How much frustration a ferromagnet on the bilayer prismatic pentagonal lattice survives, J = (−0.5, −0.5, J₃, −1, −0.25)

Spins 1/2 sit on the infinite bilayer prismatic pentagonal lattice. Its 2D cell has six sites (A1, A2, B1 to B4), and B3(−1,0) is B3 shifted by (−1,0) cells. Each cell's 13 bonds form five symmetry classes:
class 1, J₁ = −0.5: B1–B3, B1–B3(−1,0), B2–B4, B2–B4(−1,0) (in a layer, making chains)
class 2, J₂ = −0.5: A1–B2, A1–B4(0,−1), A2–B1, A2–B3(0,−1) (in a layer, making three-site paths)
class 3, J₃ > 0: A1–A1(1,0), A2–A2(1,0) (in a layer, making chains)
class 4, J₄ = −1: B1–B2, B3–B4 (rungs, making dimers)
class 5, J₅ = −0.25: A1–A2 (rungs, making dimers)
H = Σ J Sᵢ·Sⱼ counts each bond once, with ħ = 1. Bound J₃*, the largest J₃ at which the fully polarized state is a ground state.

Bounds are rounded outwards (lower ones down, upper ones up), and a tiny safety margin can shift even round values. Gaps come from the printed bounds.

Let p₁, p₂, p₃, p₄, p₅ average the singlet projector Π = 1/4 − S·S by class. A cell's energy exceeds the polarized state's by 2p₁ + 2p₂ − 2J₃p₃ + 2p₄ + 0.25 p₅. Three spins obey aΠ₁₂ + bΠ₂₃ ≥ Π₁₃/(1/a + 1/b) for a, b > 0, like conductances in series. The path A1–B4(0,−1)–B2(1,−1)–B4(1,−1)–A1(1,0) spans a class-3 bond. Sharing each ferromagnetic coupling among that path's symmetry copies gives 1/2 to each of its two class-1 bonds and 1/2 to each of its two class-2 bonds. So J₃* ≥ 1/(2 × 2 + 2 × 2) = 1/8.

To test a magnon, tilt the spins by small angles proportional to u = 3, 3, 1, 1, 1, 1 on A1, A2, B1, B2, B3, B4, changing sign with each step along the first axis. A bond's Π is then proportional to (Δu)², and by class Σ(Δu)² is 2 × 2² = 8, 4 × 2² = 16, 2 × 6² = 72, 0 and 0. So J₃* ≤ (0.5 × 8 + 0.5 × 16)/72 = 1/6 < 0.167.

This optimized state lies below the polarized one for J₃ over its entry, by interval arithmetic.
state | J₃* ≤
one magnon, with Bloch phases (151°, 75°) per cell | 0.161
A search for compact bound states of two, three or four magnons found none that beats one magnon.

Spread the coefficients of 2p₁ + 2p₂ − 2J₃p₃ + 2p₄ + 0.25 p₅ over a cluster to make an operator W, perhaps with added terms whose weights cancel over equivalent places. If W ≥ 0, then summing its symmetry copies shows that no state lies below the polarized one, so J₃* ≥ J₃. Here are three of 37 clusters tried with tuned weights, each the best trade-off of bound and simplicity in its size range:
I, a pentagon with three of its twelve neighbours: A1, B2, B4, B2(1,0), A1(1,0), B3, A2, A2(1,0)
II, a class-3 bond with six of its eight neighbours and four further sites: A1, A1(1,0), A2, A2(1,0), B2, B2(1,0), B4(0,−1), B4(1,−1), B4, B2(1,−1), B3, B1(1,−1)
III, a pentagon with seven of its twelve neighbours and one further site: A1, B2, B4, B2(1,0), A1(1,0), B3, A2(0,1), B1, B1(1,0), A2, A2(1,0), B4(1,0), B4(−1,0)
The table has the best J₃ at which a search by Newton's method certified each, to 0.001, with the number of free weights in brackets.
cluster | sites | equal weights | tuned weights | added pair terms | added four-site terms | gap relative to 0.161 | seconds
I | 8 | 0.047 | 0.124 (1) | 0.124 (3) | 0.124 (11) | 23% | 0.5
II | 12 | 0.047 | 0.124 (1) | 0.124 (4) | not run | 23% | 0.8
III | 13 | 0.090 | 0.124 (6) | 0.159 (22) | not run | 1.2% | 3

At J₃ = 0.12, number the sites of I from 1 to 8 and share out these weights evenly:
Π, class 1, total 2: 2 over 2–3, 3–4
Π, class 2, total 2: 2 over 1–2, 4–5
Π, class 3, total −0.24: −0.24 over 1–5; 0 over 7–8
Π, class 4, total 2: 2 over 3–6
Π, class 5, total 0.25: 0.25 over 1–7, 5–8
Interval Cholesky factorization proves W ≥ 0.0043 outside the polarized multiplet, where it vanishes, so J₃* ≥ 0.12. The table's 0.124 comes from a separate certificate at that J₃, with the weights tuned to seven decimals.

The best lower bound is the table's entry for III with added pair terms, whose certificate isn't printed. So 0.159 ≤ J₃* ≤ 0.161. The two sides are only 0.002 apart.